Testing a local energy checked on a grid for a linear rotor in an axial field

(a) A linear rotor has H = L² + V with V = cos²θ + cos³θ, in units of its rotational constant. E₀ is its lowest energy. The ground state has no node, so work among functions of θ alone. Here ∇²ψ = ψ″ + ψ′ cot θ, with weight sin θ. With c = cos θ ∈ [−1, 1], V = c³ + c². Let C be the least value of Hξ/ξ at c = −1, 0 and 1, where ξ > 0 has −ξ′/ξ = (−c²/2 − c/4) sin θ. Prove or refute the claim E₀ ≥ C.
(b) As in (a), with V = cos²θ + 4 cos³θ (which becomes 4c³ + c²) and −ξ′/ξ = −2c² sin θ.
(c) As in (a), with V = cos²θ + 6 cos³θ (which becomes 6c³ + c²) and −ξ′/ξ = −3c² sin θ.

Bounds are rounded outwards (lower ones down, upper ones up). Gaps and percentages come from the rounded numbers as printed.

(a) The local energy is c³ + c² + (−2c³ − 3c²/4 + c + 1/4) − (−c⁶/4 − c⁵/4 + 3c⁴/16 + c³/4 + c²/16) = c⁶/4 + c⁵/4 − 3c⁴/16 − 5c³/4 + 3c²/16 + c + 1/4, with the values
  c = −1: 1/4 − 1/4 − 3/16 + 5/4 + 3/16 − 1 + 1/4 = 1/2
  c = 0: 1/4
  c = 1: 1/4 + 1/4 − 3/16 − 5/4 + 3/16 + 1 + 1/4 = 1/2
so C = 1/4 = 0.25. But at c = −1/2 it is 1/256 − 1/128 − 3/256 + 5/32 + 3/64 − 1/2 + 1/4 = −1/16, which is lower, so Barta's inequality with ξ does not give C.

For real W(θ), integrating ‖ψ′ + Wψ‖² by parts gives H = A†A + U, with A = d/dθ + W and U = V + div W − W², where div W = W′ + W cot θ. As A†A ≥ 0, E₀ ≥ inf U, and a number lies under U if the difference can be written with no negative term. With W = (kc² + bc + a) sin θ, U = k²c⁶ + 2bkc⁵ + (2ak + b² − k²)c⁴ + (2ab − 2bk + 4k + 1)c³ + (a² − 2ak − b² + 3b + 1)c² + (−2ab + 2a − 2k)c − a² − b, and inf U is largest near a = −0.192, b = −0.305 and k = −0.250. For W = (−c²/4 − 3c/10 − 19/100) sin θ,
  div W = −c³ − 9c²/10 + 3c/25 + 3/10 and W² = −c⁶/16 − 3c⁵/20 − 49c⁴/400 + 9c³/250 + 1489c²/10000 + 57c/500 + 361/10000
  U = c⁶/16 + 3c⁵/20 + 49c⁴/400 − 9c³/250 − 489c²/10000 + 3c/500 + 2639/10000
  U − 32/125 = (c + 1/2)²[(c − 2/5)²[(1/16)(c + 11/10)² + 7/160] + (141/32000 − 3c/800)] + (289c/160000 + 259/128000) ≥ 0
so E₀ ≥ 32/125 = 0.256. That exceeds C, so the claim is true here.

Upper bound. The mean energy of any trial state is at least E₀. Take ψ = 1 − c/4, so that ψ′ = (1/4) sin θ. Averaging over the normalized measure, ⟨cⁿ⁺²⟩/⟨cⁿ⟩ = (n + 1)/(n + 3) and odd moments vanish, so ⟨c²⟩ = 1/3 and ⟨c⁴⟩ = 1/5. Then
  norm = ⟨c²/16 − c/2 + 1⟩ = 1/48 + 1 = 49/48
  kinetic = ⟨−c²/16 + 1/16⟩ = −1/48 + 1/16 = 1/24
  potential = ⟨c⁵/16 − 7c⁴/16 + c³/2 + c²⟩ = −7/80 + 1/3 = 59/240
and E₀ ≤ (1/24 + 59/240)/(49/48) = 69/245 < 0.2817.

A more flexible state does better. Take ψ = 1 − c/4 − c²/8, so that ψ′ = (c/4 + 1/4) sin θ. With ⟨c⁶⟩ = 1/7 as well,
  norm = ⟨c⁴/64 + c³/16 − 3c²/16 − c/2 + 1⟩ = 1/320 − 1/16 + 1 = 301/320
  kinetic = ⟨−c⁴/16 − c³/8 + c/8 + 1/16⟩ = −1/80 + 1/16 = 1/20
  potential = ⟨c⁷/64 + 5c⁶/64 − c⁵/8 − 11c⁴/16 + c³/2 + c²⟩ = 5/448 − 11/80 + 1/3 = 1391/6720
and E₀ ≤ (1/20 + 1391/6720)/(301/320) = 1727/6321 < 0.2733.

So 0.2560 ≤ E₀ ≤ 0.2733, a gap of 6.4% of the zero-point energy. Numerically (uncertified) E₀ ≈ 0.27218. On the same scale the lower bound misses it by 5.9%, and the upper bounds 0.2817 and 0.2733 by 3.5% and 0.41%. C = 0.25 lies below the numerical E₀ by 8.1% of that scale.

(b) The local energy is 4c³ + c² + (4c − 8c³) − (4c⁴ − 4c⁶) = 4c⁶ − 4c⁴ − 4c³ + c² + 4c, with the values
  c = −1: 4 − 4 + 4 + 1 − 4 = 1
  c = 0: 0
  c = 1: 4 − 4 − 4 + 1 + 4 = 1
so C = 0. But at c = −1/2 it is 1/16 − 1/4 + 1/2 + 1/4 − 2 = −23/16, which is lower, so Barta's inequality with ξ does not give C.

Take ψ = 1 − c, so that ψ′ = sin θ. Averaging over the normalized measure, ⟨cⁿ⁺²⟩/⟨cⁿ⟩ = (n + 1)/(n + 3) and odd moments vanish, so ⟨c²⟩ = 1/3 and ⟨c⁴⟩ = 1/5. Then
  norm = ⟨c² − 2c + 1⟩ = 1/3 + 1 = 4/3
  kinetic = ⟨−c² + 1⟩ = −1/3 + 1 = 2/3
  potential = ⟨4c⁵ − 7c⁴ + 2c³ + c²⟩ = −7/5 + 1/3 = −16/15
and E₀ ≤ (2/3 − 16/15)/(4/3) = −3/10 = −0.3. That is less than C, so the claim is false.

A valid lower bound. With W = ac sin θ, U = a²c⁴ + 4c³ + (−a² + 3a + 1)c² − a, and inf U is largest near a = 1.00. For W = c sin θ,
  div W = 3c² − 1 and W² = c² − c⁴
  U = c⁴ + 4c³ + 3c² − 1
  U + 1 = c⁴ + 4c³ + 3c² = c²(c + 1)(c + 3) ≥ 0
so E₀ ≥ −1.

So −1.00 ≤ E₀ ≤ −0.30, a gap of 27% of the zero-point energy (2.61). Numerically (uncertified) E₀ ≈ −0.390. On the same scale the lower bound misses it by 23%, and the upper by 3.4%. C = 0 lies above the numerical E₀ by 15% of that scale.

(c) The local energy is 6c³ + c² + (6c − 12c³) − (9c⁴ − 9c⁶) = 9c⁶ − 9c⁴ − 6c³ + c² + 6c, with the values
  c = −1: 9 − 9 + 6 + 1 − 6 = 1
  c = 0: 0
  c = 1: 9 − 9 − 6 + 1 + 6 = 1
so C = 0. But at c = −1/2 it is 9/64 − 9/16 + 3/4 + 1/4 − 3 = −155/64, which is lower, so Barta's inequality with ξ does not give C.

Take ψ = 1 − c, so that ψ′ = sin θ. Averaging over the normalized measure, ⟨cⁿ⁺²⟩/⟨cⁿ⟩ = (n + 1)/(n + 3) and odd moments vanish, so ⟨c²⟩ = 1/3 and ⟨c⁴⟩ = 1/5. Then
  norm = ⟨c² − 2c + 1⟩ = 1/3 + 1 = 4/3
  kinetic = ⟨−c² + 1⟩ = −1/3 + 1 = 2/3
  potential = ⟨6c⁵ − 11c⁴ + 4c³ + c²⟩ = −11/5 + 1/3 = −28/15
and E₀ ≤ (2/3 − 28/15)/(4/3) = −9/10 = −0.9. That is less than C, so the claim is false.

A valid lower bound. With W = ac sin θ, U = a²c⁴ + 6c³ + (−a² + 3a + 1)c² − a, and inf U is largest near a = 1.67. For W = (5c/3) sin θ,
  div W = 5c² − 5/3 and W² = 25c²/9 − 25c⁴/9
  U = 25c⁴/9 + 6c³ + 29c²/9 − 5/3
  U + 5/3 = 25c⁴/9 + 6c³ + 29c²/9 = c²(c + 1)(25c/9 + 29/9) ≥ 0
so E₀ ≥ −5/3 > −1.67.

So −1.67 ≤ E₀ ≤ −0.90, a gap of 20% of the zero-point energy (3.82). Numerically (uncertified) E₀ ≈ −1.179. On the same scale the lower bound misses it by 13%, and the upper by 7.3%. C = 0 lies above the numerical E₀ by 31% of that scale.